Moment hierarchy for the transverse-field Ising ferromagnet on the diamond-decorated tungsten carbide net, J = (−1, −1), h = 4

Spins 1/2 with Pauli matrices X, Y, Z sit on the infinite tungsten carbide net with every bond replaced by a bonded pair of sites, each joined to both its ends. Its 3D cell has 14 sites (A1, A2, B1 to B12), and B6(−1,0,−1) is B6 shifted by (−1,0,−1) cells. Each cell's 30 bonds form two symmetry classes:
class 1, J₁ = −1: A1–B1, A1–B2, A1–B3, A1–B4, A1–B5, A1–B6(−1,0,−1), A1–B7, A1–B8(−1,0,−1), A1–B9, A1–B10, A1–B11, A1–B12, A2–B1(0,−1,0), A2–B2, A2–B3, A2–B4(1,0,0), A2–B5(0,−1,0), A2–B6, A2–B7(0,−1,1), A2–B8, A2–B9(0,−1,1), A2–B10(0,0,1), A2–B11(1,0,0), A2–B12(0,0,1) (making a connected net)
class 2, J₂ = −1: B1–B5, B2–B3, B4–B11, B6–B8, B7–B9, B10–B12 (making dimers)
H = Σ J ZᵢZⱼ − h Σ Xᵢ counts each bond once, with h = 4. Bound the ground-state energy per site, e.

Bounds and proved ranges are rounded outwards (lower ends down, upper ends up). Gaps and percentages come from the printed numbers.

Let z₁, z₂ be the means of ⟨ZZ⟩ over each class and x(A), x(B) those of ⟨X⟩ over each letter's sites. Then e = −(12/7)z₁ − (3/7)z₂ − (4/7)x(A) − (24/7)x(B). Squares give a first bound. Products are symmetrized, so that anticommuting strings cancel, and a string outside H is bounded by ±1.
Call A1 site 0 and B1, B2, B3, B4, B5, B7, B9, B10, B11, B12, B6(−1,0,−1), B8(−1,0,−1) sites 1 to 12, with T₁ = Z₀Z₁+Z₀Z₂+Z₀Z₃+Z₀Z₄+Z₀Z₅+Z₀Z₆+Z₀Z₇+Z₀Z₈+Z₀Z₉+Z₀Z₁₀+Z₀Z₁₁+Z₀Z₁₂ and T₂ = X₀. For V = −1.13 + 0.05 T₁ + T₂,
  0 ≤ V² = 1.2769 − 0.113 T₁ − 2.26 T₂ + 0.0025 T₁² + 0.1 T₁T₂ + T₂².
On average T₁ = 12z₁, T₂ = x(A), T₁² ≤ 132 + 12z₂, T₁T₂ = 0 and T₂² = 1, so −1.356 z₁ + 0.03 z₂ − 2.26 x(A) ≥ −2.6069.
Call B1 site 0 and A1, A2(0,1,0), B5 sites 1 to 3, with T₁ = Z₀Z₁+Z₀Z₂, T₂ = Z₀Z₃ and T₃ = X₀. For V = −1.13 + 0.23 T₁ + 0.13 T₂ + T₃,
  0 ≤ V² = 1.2769 − 0.5198 T₁ − 0.2938 T₂ − 2.26 T₃ + 0.0529 T₁² + 0.0598 T₁T₂ + 0.46 T₁T₃ + 0.0169 T₂² + 0.26 T₂T₃ + T₃².
On average T₁ = 2z₁, T₂ = z₂, T₃ = x(B), T₁² ≤ 4, T₁T₂ = 2z₁, T₁T₃ = 0, T₂² = 1, T₂T₃ = 0 and T₃² = 1, so −0.92 z₁ − 0.2938 z₂ − 2.26 x(B) ≥ −2.5054.
Multiplying by 0.2528 and 1.491 and adding gives e ≥ −4.39458 + R, with the remainder R = 0.00024 z₁ + 0.00191 z₂ − 0.00011 x(A) − 0.05892 x(B) (rounded away from zero). Since z₁ ≥ −1, z₂ ≥ −1, x(A) ≤ 1 and x(B) ≤ 1, R ≥ −0.06118. So e ≥ −4.4558.

Any state bounds e from above. These repeat a unit along the given cell vectors, perhaps with commuting or disjoint gates on top, so that interval arithmetic can evaluate them on the infinite lattice.
optimized unit | repeated by | e ≤
14 unentangled spins | (1,0,0) (0,1,0) (0,0,1) | −4.1088
14 spins with 30 commuting gates exp(−iθSᶻSᶻ), one a bond, in local axes | (1,0,0) (0,1,0) (0,0,1) | −4.1589
one 16-site and one 12-site cluster | (1,1,−1) (1,0,0) (0,1,1) | −4.1450
two 14-site clusters joined by four 4-site gates | (1,2,0) (1,0,0) (0,0,1) | −4.1565

The matrix ⟨P†Q⟩ over any list of operators is positive semidefinite in every state. A ground state averaged over symmetries keeps its energy, so entries can be equated under translations and 48 point operations, and many vanish or coincide by spin symmetries and time reversal. Optimizing over the remaining entries, or moments, is a semidefinite program, whose dual certificate is verified in interval arithmetic. Lists are centred on A1 and B1, with 1 included, and reach is the sum of an operator's sites' distances from the centre, in bonds. For example, with A1, B1, B2, B3 as sites 0 to 3, the matrix's real part includes
P \ Q | Z₀ | Z₁ | Z₂ | Z₃ | iY₀
Z₀ | 1 | z₁ | z₁ | z₁ | x(A)
Z₁ | z₁ | 1 | ⟨Z₁Z₂⟩ | ⟨Z₁Z₃⟩ | 0
Z₂ | z₁ | ⟨Z₁Z₂⟩ | 1 | z₂ | 0
Z₃ | z₁ | ⟨Z₁Z₃⟩ | z₂ | 1 | 0
iY₀ | x(A) | 0 | 0 | 0 | 1

rung | operators added (how many at each centre) | moments | e ≥ | relative gap to −4.1589 | uncertified z₁, z₂, x(A), x(B) | seconds
1 | X, Y, Z to reach 1 (39+12); H's own bond strings to reach 1 (12+3) | 38 | −4.2645 | 2.5% | 0.36, 0.27, 0.71, 0.91 | <0.1
2 | X, Y, Z to reach 3 (237+102); H's own bond strings to reach 6 (120+55) | 702 | −4.2031 | 1.1% | 0.33, 0.26, 0.71, 0.91 | 1
3 | other Pauli strings on bonds to reach 2 (144+40) | 1343 | −4.1843 | 0.61% | 0.28, 0.23, 0.75, 0.93 | 3
4 | X, Y, Z to reach 4 (297+378); H's own bond strings to reach 8 (180+201); other Pauli strings on bonds to reach 4 (240+280) | 4372 | −4.1795 | 0.50% | 0.28, 0.23, 0.75, 0.93 | 45

Starting from rung 3's −4.1843, each group of operators is either dropped or extended by one shell, and the extensions' gains were used to choose rung 4:
operators | e ≥ if dropped | next reach (how many) | moments | e ≥ if extended
X, Y, Z | −4.2298 | 4 (297+378) | 1939 | −4.1807
H's own bond strings | −4.1843 | 7 (180+155) | 1735 | −4.1843
other Pauli strings on bonds | −4.2031 | 3 (240+200) | 2105 | −4.1828
Dropping X, Y, Z costs most, 0.0455 or 179% of that rung's gap. Of the extensions that were run, that of X, Y, Z gains most, 0.0036 or 14% of that rung's gap.

Rung 4 raises the −4.4558 worked out above to −4.1795, with a separate certificate that isn't printed. So −4.1795 ≤ e ≤ −4.1589, which is 0.0501 to 0.0707 below the unentangled state's −4.1088. Quantum Monte Carlo on 896 sites at temperature 1/10 gives an uncertified −4.1696 ± 0.0012. Minimizing and maximizing a mean under rung 3 and e ≤ −4.1589 bounds it too.
symmetry-averaged mean | rung 4, uncertified | best trial state | proved range
z₁ | 0.276 | 0.283 | 0.130 to 0.444
z₂ | 0.230 | 0.232 | 0.093 to 0.370
x(A) | 0.754 | 0.727 | not run
x(B) | 0.927 | 0.921 | 0.852 to 0.978
ZZ on A1–A2 (2 steps) | 0.336 | not run | −0.002 to 0.708
ZZ on A1–B1(0,−1,0) (3 steps) | 0.179 | not run | −0.033 to 0.410
ZZ on A1–B1(0,0,−1) (3 steps) | 0.180 | not run | −0.060 to 0.415
ZZ on A1–A1(1,0,0) (4 steps) | 0.313 | not run | not run
ZZ on A1–A1(0,0,1) (4 steps) | 0.316 | not run | not run

At other values of h, rung 3 and a state with commuting gates, its repeating unit and angles chosen afresh for each row, give these bounds, beside the rung's uncertified means:
h | e ≥ | e ≤ | relative gap | z₁ | z₂ | x(A) | x(B) | ZZ on A1–A2
1 | −2.2902 | −2.2899 | 0.013% | 0.94 | 0.90 | 0.09 | 0.32 | 0.99
2 | −2.7126 | −2.7100 | 0.096% | 0.78 | 0.67 | 0.23 | 0.60 | 0.95
3 | −3.3602 | −3.3482 | 0.36% | 0.55 | 0.43 | 0.44 | 0.79 | 0.78
5 | −5.1274 | −5.1162 | 0.22% | 0.14 | 0.14 | 0.91 | 0.98 | 0.08
6 | −6.1017 | −6.0961 | 0.092% | 0.10 | 0.11 | 0.95 | 0.99 | 0.04
8 | −8.0733 | −8.0711 | 0.027% | 0.07 | 0.08 | 0.97 | 0.99 | 0.02